Raising a lower bound with dressed operators: 5 electrons in 4 orbitals of nitrogen dioxide with its O1–N–O3 angle at 100°

Nitrogen dioxide (NO₂, SMILES O=N[O], with its heavy atoms numbered from the left), with its O1–N–O3 angle set to 100°. It lies in the yz plane. Bond lengths in Å: O1–N, N–O3 1.18. We keep 5 electrons in 4 localized ROHF/6-31G orbitals of the doublet, and freeze the other 18. Filled in the mean field: 1 = π(N–O3), 2 = πx(O1–N). Half filled: 3 = σ*(O1–N–O3). Empty: 4 = πx*(O1–N–O3).

Let a_p and b_p remove an up and a down electron from orbital p, and E_pq = a_p†a_q + b_p†b_q. Then H = Σ h_pq E_pq + ½ Σ (pq|rs) (E_pq E_rs − δ_qr E_ps) is defined by these rounded integrals, with h_pq = h_qp and (pq|rs) = (qp|rs) = (rs|pq). Any others are set to zero. That can drop small repulsion integrals. With that and the rounding, this H is only a model of the active space. Energies are in millihartree.
h11 = −2456, h22 = −2425, h33 = −2301, h44 = −2185, h13 = −61, h24 = 44
(11|11) = 625, (11|22) = 352, (11|33) = 489, (11|44) = 481, (22|22) = 638, (22|33) = 448, (22|44) = 492, (33|33) = 501, (33|44) = 490, (44|44) = 568
(12|12) = 5, (13|13) = 138, (14|14) = 22, (23|23) = 14, (24|24) = 134, (34|34) = 24
(11|13) = −89, (11|24) = −71, (22|13) = 65, (22|24) = 109, (33|13) = 27, (33|24) = −21, (44|13) = 39, (44|24) = −52
(12|14) = −8, (12|23) = 6, (12|34) = −4, (14|23) = −5, (14|34) = 11, (23|34) = −4

E₀ is the lowest energy of this finite-basis H for 5 electrons with total spin 1/2. ⟨H⟩ is linear in the moments γ_pq = ⟨E_pq⟩ and Γ(pq|rs) = ⟨E_pq E_rs⟩ − δ_qr γ_ps, the spin-free one- and two-electron reduced density matrices (RDMs). As H is real, we can take the state to be real, with γ_pq = γ_qp and Γ(pq|rs) = Γ(rs|pq) = Γ(qp|sr). Minimizing ⟨H⟩ over all values of the moments that meet a chosen set of necessary conditions is a semidefinite program, and gives a lower bound (the variational 2-RDM method, or bootstrap).

Our operators are the excitations E_pq, the triplet excitations M_pq = √6 b_p†a_q, the singlet pairs S_pq = b_q a_p + b_p a_q, the triplet pairs T_pq = √6 a_q a_p, the hole pairs S† and T†, and c_p = √2 a_p and c†. The square roots only clear fractions. Averaging a state over all directions of its spin leaves γ and Γ unchanged, so we always do so, for trial states too. Then γ and Γ determine the averages of our operators' products, through ⟨a_p†a_q⟩ = γ_pq/2, ⟨a_p†b_r†b_s a_q⟩ = [2Γ(pq|rs) + Γ(ps|rq)]/6 and ⟨a_p†a_r†a_s a_q⟩ = [Γ(pq|rs) − Γ(ps|rq)]/6, and the same with a and b exchanged.

The N-representability conditions that we impose are:
- Sum rules, two for the number of electrons and one for the total spin: Σ γ_pp = 5, Σ_r Γ(pq|rr) = 4γ_pq and Σ Γ(pq|qp) = −4.
- The square O†O has ⟨O†O⟩ ≥ 0 for every real combination O of the operators in a chosen basis, so that their moment matrix ⟨A†B⟩ is positive semidefinite. It has a block for each type of operator, and the constant 1 counts as type E. Complete blocks give the P (S, T), Q (S†, T†) and G (E, M) conditions.

For a cubic operator O, the three-body terms cancel in the anticommutator {O†, O} = O†O + OO†, which we take as its square. So ⟨{O†, O}⟩ ≥ 0 is one more condition on the same moments (Erdahl). Cubic operators in the basis get blocks of their own, with entries ⟨{A†, B}⟩. The blocks Ec and Ma hold the products E_pq c_r (spin 1/2) and M_pq a_r (spin 3/2), and if complete they give the T2 condition. Sc and Ta hold S_pq c_r (spin 1/2) and T_pq a_r (spin 3/2), and give T1. Not all are independent, as S_pq c_r + S_qr c_p + S_rp c_q = 0.

This H is small enough to diagonalize, so we do that first. To make a trial state, we take the main kets of the exact lowest state, and optimize and round their amplitudes. This trial state, which we don't normalize, gives an upper bound. In its kets, pq creates the singlet pair a_p†b_q† + a_q†b_p†, pp creates a_p†b_p†, and a lone p creates a_p†.
ψ = 500|11 22 3⟩ − 76|11 44 3⟩ − 27|11 24 3⟩ − 13|22 44 3⟩ + 11|22 44 1⟩ − 7|11 34 2⟩ − 6|14 33 2⟩ + 4|33 44 1⟩
Its energy is U ≈ −7701.261, and its correlation energy, counted from its first ket, is 21. The orbitals hold 2.00, 1.95, 1.00 and 0.05 electrons. By the gap we mean U minus the lower bound, and by a gain or loss a rise or fall of the lower bound. We also use E₀ to judge our progress and decide when to stop.

We start with every linear and quadratic operator in the basis. The bound is then −7702.297.

The solver's cost grows with the size of the moment matrix, so here we add dressed operators: fixed combinations of up to 5 terms, each of which takes only one row. To find candidates, we take the matrix that each cubic block would have if it were complete, as 1 − θ times its value at the minimizer plus θ times its value in ψ. We search it for small submatrices with a negative eigenvalue, and round the lowest eigenvectors of the most promising. There are three ways to use each: imposing only its own square, adding it to the basis as one operator, so that it can mix with the others in its block, and adding each of its terms separately. Each way includes the one before. At each step we try each candidate as one operator, and keep the one that gains most. Afterwards we compare the three ways for the winner and a random sample of the others. Choices are made before rounding, and ties or very near ties are broken arbitrarily. Gains, losses and computed bounds follow from the rounded gaps, so a very small gain or loss shows as zero. Moments, matrix entries, weights and other diagnostics are each rounded from unrounded values, so they can disagree in the last digits, or show as zero when small. Numbers are computed in floating point unless they are called proved. Proved bounds are rounded outwards, and the windows between them come from the printed numbers, as do percentages. By the minimizer we mean the optimal moments, taken near their analytic centre if they aren't unique.

The dual solution is a certificate: it writes ⟨H⟩ as the bound plus nonnegative terms, such as weighted squares. A term's slack is its value in ψ, so the slacks add up to the gap and show where the bound, or ψ, falls short. In a tight certificate, an operator's square can therefore have a large weight only if the operator nearly annihilates ψ. A certificate's split into squares isn't unique, so squares that we quote in different places can come from different splits. If a square averages to −v at the minimizer, forcing it up to zero should raise the bound by about kv²/2, where k is its stiffness. A new operator often gains more than that, since it allows other squares too. One extra solve gives the stiffness of every square: 1/k = gᵀ(∇²Φ)⁻¹g, where g is the gradient of that average with respect to the independent moments, and Φ = −μ Σ log det is the interior-point solver's barrier, summed over the blocks and scalar inequalities, at the central path's point with μ = gap/200.

Step 1. The gap is 1.036. We try 9 candidates, and show 4.
Slack in each block or other part of the certificate, leaving out any that rounds to zero: E 0.51, M 0.29, S 0.06, S† 0.16, T† 0.02.
The minimizer has Γ(11|44) = 0.092 (0.100 in ψ) and Γ(24|24) = −0.304 (−0.295 in ψ; coefficient 134 in ⟨H⟩, counting every term with this moment). For A = E24c1, B = E42c1 and C = E22c1,
⟨{A†, A}⟩ = 2γ22 − Γ(11|22) + Γ(11|44) + 2Γ(24|42) = 0.098
⟨{A†, B}⟩ = 2Γ(24|24) = −0.608, ⟨{B†, B}⟩ = 2γ44 + Γ(11|22) − Γ(11|44) + 2Γ(24|42) = 3.91
⟨{A†, C}⟩ = Γ(11|24) + 2Γ(22|24) = −0.34, ⟨{B†, C}⟩ = 2γ24 − Γ(11|24) + 2Γ(22|24) = −0.18, ⟨{C†, C}⟩ = 2γ22 + 2Γ(22|22) = 7.78
So O = A + 0.16B + 0.05C has ⟨{O†, O}⟩ = −0.014, against 0.0011 in ψ.
θ | O | ⟨{O†, O}⟩ | in ψ | k | kv²/2 | gain from its square | as one operator | as separate terms
0 | E24c1 + 0.16 E42c1 + 0.05 E22c1 | −0.014 | 0.0011 | 3000 | 0.29 | 0.355 | 0.355 | 0.369
0.7 | M21a4 − 0.15 M41a2 | −0.021 | 0.0008 | 1400 | 0.31 | 0.415 | 0.415 | 0.420
0.7 | S44c1 + 0.15 S22c1 − 0.02 S11c3 | −0.027 | 0.0005 | 820 | 0.30 | 0.368 | 0.368 | 0.379
0.7 | S44c1 + 0.15 S22c1 | −0.024 | 0.0022 | 810 | 0.23 | 0.283 | 0.283 | 0.287
We keep M21a4 − 0.15 M41a2. To see why M21a4 and M41a2 go together, note that M21a4|11 44 3⟩ = −M41a2|11 22 3⟩. These kets have amplitudes −76 and 500 in ψ, so they cancel in M21a4 − 0.15 M41a2. Its square averages to 0.0008 in ψ, against 0.14 for M21a4 alone.

Step 2. The gap is 0.621. We try 9 candidates, and show 6.
Slack by part: E 0.29, M 0.15, S 0.03, S† 0.11, Ma 0.04.
The minimizer has Γ(23|32) = −0.959 (−0.973 in ψ; coefficient 14 in ⟨H⟩). For A = M22a3 and B = M23a4,
⟨{A†, A}⟩ = 3γ22 − 3Γ(22|22) − Γ(22|33) − 2Γ(23|32) = −0.014
⟨{A†, B}⟩ = 3Γ(22|24) + Γ(23|34) − Γ(24|33) = −0.10, ⟨{B†, B}⟩ = 3γ22 − 2Γ(22|33) − 2Γ(22|44) − Γ(23|32) − Γ(24|42) + Γ(33|44) − Γ(34|43) = 2.98
So O = A + 0.03B has ⟨{O†, O}⟩ = −0.017, against 0.0048 in ψ.
θ | O | ⟨{O†, O}⟩ | in ψ | k | kv²/2 | gain from its square | as one operator | as separate terms
0.7 | E43c4 + 0.5 E44c3 + 0.02 E24c3 + 0.02 E43c2 | −0.020 | 0.0022 | 430 | 0.086 | 0.067 | 0.067 | 0.068
0.7 | E43c4 + 0.5 E44c3 + 0.03 E43c2 | −0.019 | 0.0018 | 420 | 0.076 | 0.061 | 0.061 | 0.061
0 | M22a3 + 0.03 M23a4 | −0.017 | 0.0048 | 250 | 0.036 | 0.028 | 0.028 | 0.029
0.7 | M22a3 + 0.03 M23a4 − 0.03 M42a3 | −0.019 | 0.0010 | 240 | 0.043 | 0.034 | 0.034 | 0.036
0 | M22a3 − 0.03 M42a3 | −0.017 | 0.0048 | 250 | 0.036 | 0.028 | 0.029 | 0.029
0 | S34c2 − 0.4 S24c3 | −0.029 | 0.010 | 120 | 0.050 | 0.039 | 0.039 | 0.050
We keep E43c4 + 0.5 E44c3 + 0.02 E24c3 + 0.02 E43c2.

Step 3. The gap is 0.554. We try 10 candidates, and show 6.
Terms with most slack, taking at most one from each block: the square of M14 + 0.34 M12 + 0.29 M34 + 0.05 M21 + … with weight 33 has 0.13; the square of S13† + 0.36 S33† − 0.22 S24† − 0.11 S11† + … with weight 59 has 0.12.
The minimizer has γ13 = 0.008 (0.001 in ψ; coefficient −122 in ⟨H⟩) and γ44 = 0.0546 (0.0521 in ψ). For A = T12a4 and B = T23a4,
⟨{A†, A}⟩ = 6 − 3γ11 − 3γ22 − 3γ44 + Γ(11|22) + Γ(11|44) − Γ(12|21) − Γ(14|41) + Γ(22|44) − Γ(24|42) = 0.0028
⟨{A†, B}⟩ = 3γ13 + Γ(12|23) − Γ(13|22) − Γ(13|44) + Γ(14|43) = 0.0056, ⟨{B†, B}⟩ = 6 − 3γ22 − 3γ33 − 3γ44 + Γ(22|33) + Γ(22|44) − Γ(23|32) − Γ(24|42) + Γ(33|44) − Γ(34|43) = 0.0035
So O = A − 0.9B has ⟨{O†, O}⟩ = −0.0044, against 0.00004 in ψ.
θ | O | ⟨{O†, O}⟩ | in ψ | k | kv²/2 | gain from its square | as one operator | as separate terms
0 | M43a4 + 0.3 M41a4 + 0.05 M23a4 − 0.05 M42a3 + 0.02 M41a2 | −0.0062 | 0.00033 | 3100 | 0.060 | 0.054 | 0.054 | 0.063
0 | M43a4 + 0.05 M23a4 − 0.05 M42a3 | −0.0049 | 0.00089 | 3200 | 0.038 | 0.044 | 0.045 | 0.046
0 | M42a4 + 0.04 M33a4 + 0.01 M13a4 | −0.0022 | 0.0026 | 14000 | 0.034 | 0.027 | 0.027 | 0.030
0 | M42a4 + 0.04 M33a4 | −0.0018 | 0.0030 | 12000 | 0.019 | 0.019 | 0.019 | 0.022
0.7 | S44c1 + 0.15 S22c1 − 0.02 S11c3 | −0.0042 | 0.00047 | 7100 | 0.063 | 0.052 | 0.052 | 0.058
0 | T12a4 − 0.9 T23a4 | −0.0044 | 0.00004 | 1500 | 0.015 | 0.012 | 0.012 | 0.012
We keep M43a4 + 0.3 M41a4 + 0.05 M23a4 − 0.05 M42a3 + 0.02 M41a2. Note that M41a4|11 24 3⟩ = M41a2|11 22 3⟩. These kets have amplitudes −27 and 500 in ψ, so they cancel in M41a4 + 0.054 M41a2. Its square averages to 0.0011 in ψ, against 0.014 for M41a4 alone.

Step 4. The gap is 0.500. We try 14 candidates, and show 5.
The minimizer has Γ(13|22) = 0.020 (−0.001 in ψ; coefficient 130 in ⟨H⟩) and γ44 = 0.0553 (0.0521 in ψ). For A = S24c1, B = S34c2, C = S12c4 and D = S22c1,
⟨{A†, A}⟩ = 4 − 2γ11 − 2γ22 − 2γ44 + Γ(11|22) + Γ(11|44) + 2Γ(22|44) + 2Γ(24|42) = 0.0187
⟨{A†, B}⟩ = γ13 + Γ(12|23) − Γ(13|44) − Γ(14|43) = 0.0046, ⟨{B†, B}⟩ = 4 − 2γ22 − 2γ33 − 2γ44 + Γ(22|33) + Γ(22|44) + 2Γ(33|44) + 2Γ(34|43) = 0.0020
⟨{A†, C}⟩ = −2 + γ11 + γ22 + γ44 − Γ(11|22) − Γ(12|21) + Γ(14|41) − Γ(22|44) − Γ(24|42) = −0.0076, ⟨{B†, C}⟩ = γ13 − Γ(12|23) − Γ(13|22) − Γ(13|44) − Γ(14|43) = −0.0020, ⟨{C†, C}⟩ = 4 − 2γ11 − 2γ22 − 2γ44 + 2Γ(11|22) + Γ(11|44) + 2Γ(12|21) + Γ(22|44) = 0.004
⟨{A†, D}⟩ = −4γ24 + 2Γ(11|24) + 4Γ(22|24) = −0.374, ⟨{B†, D}⟩ = −2Γ(13|24) − 2Γ(14|23) = −0.023, ⟨{C†, D}⟩ = 2γ24 + 2Γ(12|41) − 2Γ(22|24) = 0.186, ⟨{D†, D}⟩ = 8 − 4γ11 − 8γ22 + 4Γ(11|22) + 4Γ(22|22) = 7.76
So O = A − 0.9B − 0.8C + 0.06D has ⟨{O†, O}⟩ = −0.0084, against 0.0042 in ψ.
θ | O | ⟨{O†, O}⟩ | in ψ | k | kv²/2 | gain from its square | as one operator | as separate terms
0.7 | M21a4 − 0.15 M41a2 + 0.017 M31a3 | −0.0016 | 0.00031 | 37000 | 0.047 | 0.056 | 0.057 | 0.062
0 | S44c1 + 0.3 S33c1 + 0.15 S22c1 − 0.02 S11c3 | −0.0057 | 0.0010 | 2500 | 0.041 | 0.029 | 0.029 | 0.067
0 | S44c1 + 0.16 S22c1 − 0.03 S11c3 | −0.0043 | 0.0013 | 3500 | 0.032 | 0.033 | 0.033 | 0.039
0 | S24c1 − 0.9 S34c2 − 0.8 S12c4 + 0.06 S22c1 | −0.0084 | 0.0042 | 910 | 0.032 | 0.022 | 0.022 | 0.026
0.7 | T12a4 − 0.9 T23a4 | −0.00062 | 0.000036 | 1700 | <0.001 | 0.000 | 0.000 | 0.000
We keep M21a4 − 0.15 M41a2 + 0.017 M31a3. Since M21a4 puts an electron into the nearly full πx(O1–N), and its adjoint puts an electron into the nearly full π(N–O3), both nearly annihilate ψ, and its square averages to only 0.14 there.

Step 5. The gap is 0.443. We try 13 candidates, and show 5.
The minimizer has γ44 = 0.0545 (0.0521 in ψ) and Γ(34|34) = −0.0019 (0.0000 in ψ; coefficient 24 in ⟨H⟩). For A = S44c1, B = S33c1 and C = S22c1,
⟨{A†, A}⟩ = 8 − 4γ11 − 8γ44 + 4Γ(11|44) + 4Γ(44|44) = 0.1876
⟨{A†, B}⟩ = 4Γ(34|34) = −0.0076, ⟨{B†, B}⟩ = 8 − 4γ11 − 8γ33 + 4Γ(11|33) + 4Γ(33|33) = 0.014
⟨{A†, C}⟩ = 4Γ(24|24) = −1.203, ⟨{B†, C}⟩ = 4Γ(23|23) = 0.003, ⟨{C†, C}⟩ = 8 − 4γ11 − 8γ22 + 4Γ(11|22) + 4Γ(22|22) = 7.76
So O = A + 0.5B + 0.15C has ⟨{O†, O}⟩ = −0.0024, against 0.0032 in ψ.
θ | O | ⟨{O†, O}⟩ | in ψ | k | kv²/2 | gain from its square | as one operator | as separate terms
0 | M21a2 − 0.8 M22a3 + 0.4 M11a3 − 0.3 M21a4 + 0.04 M42a3 | −0.0070 | 0.0019 | 910 | 0.022 | 0.018 | 0.019 | 0.045
0.7 | S44c1 + 0.2 S33c1 + 0.15 S22c1 − 0.02 S11c3 | −0.0032 | 0.00075 | 4900 | 0.025 | 0.025 | 0.025 | 0.040
0 | S44c1 + 0.5 S33c1 + 0.15 S22c1 | −0.0024 | 0.0032 | 770 | 0.002 | 0.002 | 0.002 | 0.004
0.7 | S44c1 − 0.3 S12c4 + 0.2 S33c1 + 0.16 S22c1 − 0.02 S11c3 | −0.0039 | 0.00072 | 3600 | 0.027 | 0.025 | 0.025 | 0.040
0.7 | T12a4 − 0.8 T23a4 | −0.0020 | 0.00006 | 2400 | 0.005 | 0.006 | 0.006 | 0.007
We keep S44c1 − 0.3 S12c4 + 0.2 S33c1 + 0.16 S22c1 − 0.02 S11c3. Note that S44c1|11 44 3⟩ = S22c1|11 22 3⟩. These kets have amplitudes −76 and 500 in ψ, so they cancel in S44c1 + 0.15 S22c1. Its square averages to 0.0022 in ψ, against 0.18 for S44c1 alone.

Step 6. The gap is 0.418. We try 13 candidates, and show 5.
The minimizer has Γ(12|23) = 0.009 (0.001 in ψ; coefficient 12 in ⟨H⟩) and Γ(13|44) = 0.009 (0.002 in ψ; coefficient 78 in ⟨H⟩). For A = S34c2, B = S12c4 and C = S23c4,
⟨{A†, A}⟩ = 4 − 2γ22 − 2γ33 − 2γ44 + Γ(22|33) + Γ(22|44) + 2Γ(33|44) + 2Γ(34|43) = 0.002
⟨{A†, B}⟩ = γ13 − Γ(12|23) − Γ(13|22) − Γ(13|44) − Γ(14|43) = −0.0020, ⟨{B†, B}⟩ = 4 − 2γ11 − 2γ22 − 2γ44 + 2Γ(11|22) + Γ(11|44) + 2Γ(12|21) + Γ(22|44) = 0.004
⟨{A†, C}⟩ = −2 + γ22 + γ33 + γ44 − Γ(22|33) − Γ(23|32) + Γ(24|42) − Γ(33|44) − Γ(34|43) = 0.0048, ⟨{B†, C}⟩ = −2γ13 + 2Γ(12|23) + 2Γ(13|22) + Γ(13|44) = 0.0053, ⟨{C†, C}⟩ = 4 − 2γ22 − 2γ33 − 2γ44 + 2Γ(22|33) + Γ(22|44) + 2Γ(23|32) + Γ(33|44) = 0.008
So O = A + 0.8B − 0.8C has ⟨{O†, O}⟩ = −0.0080, against 0.0083 in ψ.
θ | O | ⟨{O†, O}⟩ | in ψ | k | kv²/2 | gain from its square | as one operator | as separate terms
0 | E34c2 + 0.8 E12c4 − 0.8 E32c4 | −0.0047 | 0.010 | 160 | 0.002 | 0.001 | 0.002 | 0.002
0.7 | M21a2 − 0.6 M22a3 + 0.4 M11a3 − 0.3 M21a4 + 0.02 M42a3 | −0.0050 | 0.0013 | 1100 | 0.014 | 0.008 | 0.013 | 0.032
0 | M41a4 + 0.3 M21a4 | −0.0010 | 0.00094 | 17000 | 0.009 | 0.010 | 0.027 | 0.029
0 | S34c2 + 0.8 S12c4 − 0.8 S23c4 | −0.0080 | 0.0083 | 140 | 0.004 | 0.003 | 0.006 | 0.008
0.7 | T12a4 − 0.8 T23a4 | −0.00054 | 0.000061 | 2200 | <0.001 | 0.001 | 0.001 | 0.001
We keep M41a4 + 0.3 M21a4.

Step 7. The gap is 0.391. We try 13 candidates, and show 6.
Terms with most slack: the square of E14 + 0.23 E34 + 0.15 E12 − 0.05 E23 + … with weight 131 has 0.12; the square of S13† + 0.27 S33† − 0.17 S24† − 0.12 S11† + … with weight 68 has 0.11.
The minimizer has γ13 = −0.006 (0.001 in ψ; coefficient −122 in ⟨H⟩) and Γ(13|44) = 0.008 (0.002 in ψ; coefficient 78 in ⟨H⟩). For A = M11a4, B = M31a4, C = M41a3 and D = M13a4,
⟨{A†, A}⟩ = 3γ11 − 3Γ(11|11) − Γ(11|44) − 2Γ(14|41) = 0.0031
⟨{A†, B}⟩ = 3γ13 − 3Γ(11|13) − 2Γ(13|44) − Γ(14|43) = −0.0164, ⟨{B†, B}⟩ = 3γ33 − 2Γ(11|33) + Γ(11|44) − Γ(13|31) − Γ(14|41) − 2Γ(33|44) − Γ(34|43) = 0.080
⟨{A†, C}⟩ = −3Γ(14|34) = 0.084, ⟨{B†, C}⟩ = −3Γ(34|34) = 0.00, ⟨{C†, C}⟩ = 3γ44 + Γ(11|33) − 2Γ(11|44) − Γ(13|31) − Γ(14|41) − 2Γ(33|44) − Γ(34|43) = 2.92
⟨{A†, D}⟩ = −3Γ(11|13) + Γ(13|44) − Γ(14|43) = 0.03, ⟨{B†, D}⟩ = −3Γ(13|13) = 0.01, ⟨{C†, D}⟩ = 3Γ(14|14) = −0.17, ⟨{D†, D}⟩ = 3γ11 − 2Γ(11|33) − 2Γ(11|44) − Γ(13|31) − Γ(14|41) + Γ(33|44) − Γ(34|43) = 2.93
So O = A + 0.2B − 0.03C − 0.01D has ⟨{O†, O}⟩ = −0.0031, against 0.0023 in ψ.
θ | O | ⟨{O†, O}⟩ | in ψ | k | kv²/2 | gain from its square | as one operator | as separate terms
0 | E32c4 − 0.5 E12c4 − 0.3 E34c2 − 0.06 E34c4 + 0.05 E32c2 | −0.0045 | 0.0044 | 300 | 0.003 | 0.002 | 0.002 | 0.002
0 | M11a4 + 0.2 M31a4 − 0.03 M41a3 − 0.01 M13a4 | −0.0031 | 0.0023 | 1100 | 0.005 | 0.003 | 0.003 | 0.003
0.7 | M11a4 + 0.2 M42a4 + 0.12 M31a4 − 0.02 M41a3 + 0.01 M31a2 | −0.0022 | 0.00032 | 1200 | 0.003 | 0.002 | 0.002 | 0.005
0 | S23c4 − 0.5 S12c4 − 0.4 S34c2 − 0.03 S22c3 + 0.02 S44c3 | −0.0069 | 0.0039 | 230 | 0.005 | 0.004 | 0.011 | 0.013
0.7 | S24c1 − 0.9 S34c2 + 0.4 S23c4 + 0.4 S33c1 − 0.27 S44c1 | −0.0054 | 0.0015 | 730 | 0.011 | 0.006 | 0.006 | 0.022
0 | S23c4 − 0.5 S12c4 − 0.03 S22c3 + 0.03 S44c3 | −0.0051 | 0.0031 | 430 | 0.006 | 0.004 | 0.009 | 0.013
We keep S23c4 − 0.5 S12c4 − 0.4 S34c2 − 0.03 S22c3 + 0.02 S44c3. Note that S23c4|11 24 3⟩ = −0.5 S22c3|11 22 3⟩ and S23c4|11 34 2⟩ = −0.5 S22c3|11 22 3⟩. In ψ, |11 24 3⟩, |11 34 2⟩ and |11 22 3⟩ have amplitudes −27, −7 and 500, so they cancel in S23c4 − 0.034 S22c3. Its square averages to 0.0048 in ψ, against 0.011 for S23c4 alone.

Step 8. The gap is 0.380. We try 10 candidates, and show 6.
Slack by part: E 0.122, M 0.072, S 0.011, S† 0.119, Ec 0.018, Ma 0.027, Sc 0.011.
The minimizer has γ44 = 0.0539 (0.0521 in ψ). For A = S22c4, B = S33c4, C = S13c4 and D = S11c4,
⟨{A†, A}⟩ = 8 − 8γ22 − 4γ44 + 4Γ(22|22) + 4Γ(22|44) = 0.0115
⟨{A†, B}⟩ = 4Γ(23|23) = −0.0006, ⟨{B†, B}⟩ = 8 − 8γ33 − 4γ44 + 4Γ(33|33) + 4Γ(33|44) = 0.0110
⟨{A†, C}⟩ = 4Γ(12|32) = 0.0174, ⟨{B†, C}⟩ = −4γ13 + 4Γ(13|33) + 2Γ(13|44) = 0.0145, ⟨{C†, C}⟩ = 4 − 2γ11 − 2γ33 − 2γ44 + 2Γ(11|33) + Γ(11|44) + 2Γ(13|31) + Γ(33|44) = 0.0502
⟨{A†, D}⟩ = 4Γ(12|12) = 0.0361, ⟨{B†, D}⟩ = 4Γ(13|13) = −0.0040, ⟨{C†, D}⟩ = −4γ13 + 4Γ(11|13) + 2Γ(13|44) = 0.021, ⟨{D†, D}⟩ = 8 − 8γ11 − 4γ44 + 4Γ(11|11) + 4Γ(11|44) = 0.196
So O = A + 0.5B − 0.4C − 0.13D has ⟨{O†, O}⟩ = −0.0014, against 0.0015 in ψ.
θ | O | ⟨{O†, O}⟩ | in ψ | k | kv²/2 | gain from its square | as one operator | as separate terms
0 | E22c2 + 0.8 E42c4 − 0.48 E11c2 + 0.27 E24c4 + 0.07 E33c4 | −0.00071 | 0.0019 | 10000 | 0.003 | 0.002 | 0.002 | 0.003
0 | E43c4 + 0.5 E44c3 + 0.46 E23c2 + 0.23 E22c3 | −0.0011 | 0.00070 | 13000 | 0.008 | 0.004 | 0.009 | 0.010
0.7 | M22a3 − 0.8 M12a4 − 0.7 M21a2 − 0.5 M32a4 − 0.5 M43a4 | −0.0032 | 0.00054 | 330 | 0.002 | 0.001 | 0.003 | 0.018
0 | S44c1 + 0.15 S22c1 − 0.03 S11c3 | −0.0010 | 0.00080 | 15000 | 0.008 | 0.006 | 0.011 | 0.013
0 | S22c4 + 0.5 S33c4 − 0.4 S13c4 − 0.13 S11c4 | −0.0014 | 0.0015 | 530 | 0.001 | 0.000 | 0.000 | 0.000
0.7 | S22c4 − 0.35 S13c4 + 0.3 S33c4 + 0.3 S44c2 − 0.16 S11c4 | −0.0020 | 0.00026 | 790 | 0.002 | 0.000 | 0.000 | 0.000
We keep S44c1 + 0.15 S22c1 − 0.03 S11c3. Since S44c1 takes an electron from the nearly empty πx*(O1–N–O3), and its adjoint puts an electron into the nearly full π(N–O3), both nearly annihilate ψ, and its square averages to only 0.18 there.

Step 9. The gap is 0.369. We try 9 candidates, and show 5.
The minimizer has γ44 = 0.0538 (0.0521 in ψ). For A = S44c2, B = S13c2 and C = S11c2,
⟨{A†, A}⟩ = 8 − 4γ22 − 8γ44 + 4Γ(22|44) + 4Γ(44|44) = 0.0111
⟨{A†, B}⟩ = 4Γ(14|34) = −0.106, ⟨{B†, B}⟩ = 4 − 2γ11 − 2γ22 − 2γ33 + Γ(11|22) + 2Γ(11|33) + 2Γ(13|31) + Γ(22|33) = 1.95
⟨{A†, C}⟩ = 4Γ(14|14) = −0.230, ⟨{B†, C}⟩ = −4γ13 + 4Γ(11|13) + 2Γ(13|22) = 0.02, ⟨{C†, C}⟩ = 8 − 8γ11 − 4γ22 + 4Γ(11|11) + 4Γ(11|22) = 7.78
So O = A + 0.05B + 0.03C has ⟨{O†, O}⟩ = −0.0014, against 0.00022 in ψ.
θ | O | ⟨{O†, O}⟩ | in ψ | k | kv²/2 | gain from its square | as one operator | as separate terms
0 | M12a4 + 0.9 M43a4 + 0.2 M21a4 − 0.07 M42a3 + 0.04 M23a4 | −0.0014 | 0.0012 | 3300 | 0.003 | 0.002 | 0.003 | 0.005
0 | M12a4 + 0.3 M32a4 + 0.2 M21a4 − 0.03 M42a3 | −0.00043 | 0.00090 | 8800 | 0.001 | 0.001 | 0.009 | 0.015
0 | M12a4 + 0.9 M43a4 − 0.07 M42a3 + 0.04 M23a4 + 0.03 M41a2 | −0.0013 | 0.0012 | 3100 | 0.003 | 0.002 | 0.003 | 0.005
0 | S44c2 + 0.1 S33c4 + 0.06 S13c2 + 0.03 S11c2 | −0.0015 | 0.00062 | 5600 | 0.006 | 0.003 | 0.003 | 0.003
0 | S44c2 + 0.05 S13c2 + 0.03 S11c2 | −0.0014 | 0.00022 | 6000 | 0.006 | 0.003 | 0.003 | 0.003
We keep M12a4 + 0.3 M32a4 + 0.2 M21a4 − 0.03 M42a3.

Step 10. The gap is 0.360. We try 8 candidates, and show 4.
The minimizer has Γ(34|43) = −0.0300 (−0.0274 in ψ; coefficient 24 in ⟨H⟩) and Γ(44|44) = 0.0492 (0.0473 in ψ). For A = E43c4, B = E23c2, C = E44c3 and D = E22c3,
⟨{A†, A}⟩ = 2γ44 + Γ(33|44) + 2Γ(34|43) − Γ(44|44) = 0.0535
⟨{A†, B}⟩ = −Γ(24|42) = −0.0010, ⟨{B†, B}⟩ = 2γ22 − Γ(22|22) + Γ(22|33) + 2Γ(23|32) = 1.9578
⟨{A†, C}⟩ = −γ44 − Γ(44|44) = −0.1031, ⟨{B†, C}⟩ = −Γ(22|44) = −0.0107, ⟨{C†, C}⟩ = 2γ44 + 2Γ(44|44) = 0.2062
⟨{A†, D}⟩ = −Γ(22|44) = −0.0107, ⟨{B†, D}⟩ = −γ22 − Γ(22|22) = −3.8931, ⟨{C†, D}⟩ = 2Γ(22|44) = 0.0214, ⟨{D†, D}⟩ = 2γ22 + 2Γ(22|22) = 7.786
So O = A + 0.5B + 0.5C + 0.25D has ⟨{O†, O}⟩ = −0.0016, against 0.00065 in ψ.
θ | O | ⟨{O†, O}⟩ | in ψ | k | kv²/2 | gain from its square | as one operator | as separate terms
0 | E43c4 + 0.5 E23c2 + 0.5 E44c3 + 0.25 E22c3 | −0.0016 | 0.00065 | 14000 | 0.018 | 0.010 | 0.018 | 0.019
0 | E13c1 + 0.6 E13c3 + 0.5 E11c3 − 0.07 E44c1 + 0.02 E14c4 | −0.0010 | 0.0014 | 6200 | 0.003 | 0.002 | 0.005 | 0.006
0 | S34c2 − 0.8 S24c1 − 0.3 S23c4 + 0.2 S44c1 | −0.0010 | 0.0022 | 2500 | 0.001 | 0.001 | 0.004 | 0.008
0 | S44c1 + 0.6 S34c2 + 0.5 S14c2 + 0.14 S22c1 − 0.03 S11c3 | −0.00095 | 0.0011 | 9100 | 0.004 | 0.004 | 0.006 | 0.008
We keep E43c4 + 0.5 E23c2 + 0.5 E44c3 + 0.25 E22c3. Note that E23c2|11 22 3⟩ = −0.5 E22c3|11 22 3⟩. So this ket of ψ is annihilated by E23c2 + 0.5 E22c3. Its square averages to 0.012 in ψ, against 2.0 for E23c2 alone.

Step 11. The gap is 0.342. We try 9 candidates, and show 4.
The minimizer has γ13 = −0.007 (0.001 in ψ; coefficient −122 in ⟨H⟩) and γ44 = 0.0535 (0.0521 in ψ). For A = S22c4, B = S33c4, C = S13c4 and D = S11c4,
⟨{A†, A}⟩ = 8 − 8γ22 − 4γ44 + 4Γ(22|22) + 4Γ(22|44) = 0.0110
⟨{A†, B}⟩ = 4Γ(23|23) = −0.0005, ⟨{B†, B}⟩ = 8 − 8γ33 − 4γ44 + 4Γ(33|33) + 4Γ(33|44) = 0.0076
⟨{A†, C}⟩ = 4Γ(12|32) = 0.0155, ⟨{B†, C}⟩ = −4γ13 + 4Γ(13|33) + 2Γ(13|44) = 0.0149, ⟨{C†, C}⟩ = 4 − 2γ11 − 2γ33 − 2γ44 + 2Γ(11|33) + Γ(11|44) + 2Γ(13|31) + Γ(33|44) = 0.049
⟨{A†, D}⟩ = 4Γ(12|12) = 0.035, ⟨{B†, D}⟩ = 4Γ(13|13) = −0.002, ⟨{C†, D}⟩ = −4γ13 + 4Γ(11|13) + 2Γ(13|44) = 0.019, ⟨{D†, D}⟩ = 8 − 8γ11 − 4γ44 + 4Γ(11|11) + 4Γ(11|44) = 0.19
So O = A + 0.9B − 0.5C − 0.1D has ⟨{O†, O}⟩ = −0.0032, against 0.0030 in ψ.
θ | O | ⟨{O†, O}⟩ | in ψ | k | kv²/2 | gain from its square | as one operator | as separate terms
0 | M21a4 − 0.4 M21a2 − 0.14 M41a2 − 0.02 M23a4 + 0.02 M31a3 | −0.0010 | 0.0013 | 4500 | 0.002 | 0.002 | 0.006 | 0.021
0.7 | M21a4 − 0.32 M21a2 − 0.137 M41a2 + 0.014 M31a3 − 0.01 M23a4 | −0.00090 | 0.00029 | 21000 | 0.009 | 0.006 | 0.009 | 0.021
0.7 | S22c4 + 0.5 S33c4 − 0.4 S13c4 + 0.3 S44c2 − 0.16 S11c4 | −0.0030 | 0.00061 | 1100 | 0.005 | 0.004 | 0.004 | 0.004
0 | S22c4 + 0.9 S33c4 − 0.5 S13c4 − 0.1 S11c4 | −0.0032 | 0.0030 | 450 | 0.002 | 0.002 | 0.002 | 0.002
We keep M21a4 − 0.32 M21a2 − 0.137 M41a2 + 0.014 M31a3 − 0.01 M23a4.

Step 12. The gap is 0.333. We try 8 candidates, and show 5.
θ | O | ⟨{O†, O}⟩ | in ψ | k | kv²/2 | gain from its square | as one operator | as separate terms
0 | E13c1 + 0.9 E12c2 + 0.5 E11c3 + 0.16 E14c4 − 0.15 E44c1 | −0.00082 | 0.0018 | 13000 | 0.004 | 0.005 | 0.027 | 0.029
0.7 | M22a3 − 0.9 M21a2 − 0.6 M43a4 − 0.3 M32a4 + 0.23 M21a4 | −0.0016 | 0.00051 | 680 | 0.001 | 0.001 | 0.005 | 0.021
0 | S22c4 + S33c4 − 0.6 S13c4 − 0.1 S11c4 + 0.03 S12c3 | −0.0029 | 0.0029 | 320 | 0.001 | 0.001 | 0.001 | 0.001
0 | S44c1 + 0.6 S14c2 + 0.3 S34c2 + 0.14 S22c1 − 0.02 S11c3 | −0.0011 | 0.00063 | 13000 | 0.008 | 0.008 | 0.011 | 0.012
0 | S44c1 + 0.42 S14c2 + 0.14 S22c1 − 0.02 S11c3 | −0.00067 | 0.00068 | 18000 | 0.004 | 0.004 | 0.007 | 0.008
We keep E13c1 + 0.9 E12c2 + 0.5 E11c3 + 0.16 E14c4 − 0.15 E44c1.

Step 13. The gap is 0.306. We try 8 candidates, and show 4.
θ | O | ⟨{O†, O}⟩ | in ψ | k | kv²/2 | gain from its square | as one operator | as separate terms
0 | M22a3 − 0.8 M21a2 + 0.2 M21a4 − 0.04 M42a3 + 0.02 M23a4 | −0.0020 | 0.0012 | 780 | 0.002 | 0.001 | 0.006 | 0.017
0.7 | M12a4 + 0.7 M21a2 − 0.7 M22a3 + 0.5 M32a4 − 0.02 M23a4 | −0.0020 | 0.00032 | 1400 | 0.003 | 0.002 | 0.013 | 0.021
0 | S22c4 + 0.8 S33c4 − 0.5 S13c4 − 0.1 S11c4 + 0.03 S12c3 | −0.0038 | 0.0017 | 550 | 0.004 | 0.005 | 0.005 | 0.006
0.7 | S22c4 + 0.4 S33c4 − 0.36 S13c4 + 0.3 S44c2 − 0.16 S11c4 | −0.0021 | 0.00036 | 1500 | 0.003 | 0.004 | 0.004 | 0.005
We keep M12a4 + 0.7 M21a2 − 0.7 M22a3 + 0.5 M32a4 − 0.02 M23a4.

Step 14. The gap is 0.293. We try 6 candidates.
θ | O | ⟨{O†, O}⟩ | in ψ | k | kv²/2 | gain from its square | as one operator | as separate terms
0 | E22c2 + 0.8 E42c4 − 0.48 E11c2 + 0.27 E24c4 + 0.07 E33c4 | −0.00060 | 0.0019 | 8600 | 0.002 | 0.001 | 0.001 | 0.002
0 | M12a4 + 0.7 M21a2 + 0.4 M32a4 − 0.2 M11a3 − 0.03 M42a3 | −0.00035 | 0.00094 | 6500 | <0.001 | 0.000 | 0.011 | 0.014
0 | S22c4 + 0.7 S33c4 − 0.5 S13c4 + 0.3 S44c2 − 0.1 S11c4 | −0.0045 | 0.0023 | 530 | 0.005 | 0.003 | 0.003 | 0.004
0 | S22c4 + 0.7 S33c4 − 0.5 S13c4 − 0.1 S11c4 | −0.0029 | 0.0030 | 630 | 0.003 | 0.001 | 0.001 | 0.002
0.7 | S22c4 − 0.4 S13c4 + 0.4 S33c4 + 0.3 S44c2 − 0.16 S11c4 | −0.0032 | 0.00055 | 1400 | 0.007 | 0.004 | 0.004 | 0.004
0 | S44c1 + 0.44 S14c2 + 0.14 S22c1 − 0.026 S11c3 | −0.00053 | 0.00082 | 20000 | 0.003 | 0.002 | 0.005 | 0.006
We keep M12a4 + 0.7 M21a2 + 0.4 M32a4 − 0.2 M11a3 − 0.03 M42a3.

Step 15. The gap is 0.282. We try 5 candidates, and show 4.
Slack by part: E 0.110, M 0.024, S 0.004, S† 0.077, Ec 0.026, Ma 0.023, Sc 0.018.
Terms with most slack: the square of E14 + 0.22 E34 + 0.03 E41 + 0.03 E43 + … with weight 119 has 0.08; the square of S13† + 0.53 S24† − 0.21 S11† + 0.18 S22† + … with weight 59 has 0.05; the square of E43c4 + 0.72 E13c1 + 0.65 E12c2 + 0.5 E44c3 + … with weight 27 has 0.026.
θ | O | ⟨{O†, O}⟩ | in ψ | k | kv²/2 | gain from its square | as one operator | as separate terms
0 | S22c4 + 0.5 S33c4 − 0.4 S13c4 + 0.3 S44c2 − 0.14 S11c4 | −0.0019 | 0.00068 | 1200 | 0.002 | 0.002 | 0.002 | 0.002
0.7 | S22c4 − 0.34 S13c4 + 0.3 S33c4 + 0.3 S44c2 − 0.16 S11c4 | −0.0013 | 0.00023 | 2200 | 0.002 | 0.002 | 0.002 | 0.002
0 | S44c1 + 0.42 S14c2 + 0.14 S22c1 − 0.025 S11c3 − 0.007 S44c3 | −0.00053 | 0.00058 | 25000 | 0.004 | 0.004 | 0.008 | 0.009
0 | S44c1 + 0.4 S14c2 + 0.145 S22c1 − 0.02 S11c3 | −0.00036 | 0.00066 | 20000 | 0.001 | 0.001 | 0.004 | 0.004
We keep S44c1 + 0.42 S14c2 + 0.14 S22c1 − 0.025 S11c3 − 0.007 S44c3.

With 15 dressed operators, the bound is −7701.535 and the gap is 0.274. We stop here, because our limited search finds no candidate that gains much, though a wider one might. The operators' squares alone would leave a gap of 0.360, and their separate terms (33 operators) would leave 0.255.
For comparison, a greedy search with up to 15 plain operators, which also adds many operators at once and prunes them, picks these, with the gap after each: M21a4 and M41a2 → 0.616; M31a3 → 0.501; S34c2 → 0.455; S24c1 and S44c1 → 0.430; S11c3, S22c1 and S33c1 → 0.400; M13a4, M31a4, M33a4 and M42a4 → 0.363; S23c4 → 0.354. It takes one more step, to a gap of 0.350 with 15 operators added in all, but we undo it because it gains less per operator than this search's threshold for a last step, about 1.4% of the gap. For the dressed operators the threshold was 0.5%, so the comparison isn't on equal terms.

Completing every cubic block would leave a gap of 0.053.

The sum-of-squares certificate for the conditions that we chose, rounded to rational numbers and verified in exact arithmetic, proves E₀ ≥ −7701.536. These are some of its main squares:
weight | operator | slack
144 | E24 + 0.15 E42 − 0.05 E44 + 0.07 + … | 0.026
110 | E14 + 0.23 E34 − 0.04 E12 + 0.03 E41 + … | 0.078
108 | S13† − 0.7 S11† + 0.18 S24† − 0.16 S33† + … | 0.026
52 | S22† + 0.92 S24† + 0.11 S44† + 0.04 S33† + … | 0.003
18 | M24 − 0.14 M42 − 0.11 M22 + 0.08 M44 + … | 0.008
29 | E43c4 + 0.7 E13c1 + 0.63 E12c2 + 0.5 E44c3 + … | 0.026

With the trial state, we have proved −7701.536 ≤ E₀ ≤ −7701.261, a window of 0.275, or 1.3% of ψ's correlation energy. Our earlier diagonalization gave E₀ ≈ −7701.275, so the lower bound is off by 0.261 and the upper by 0.014.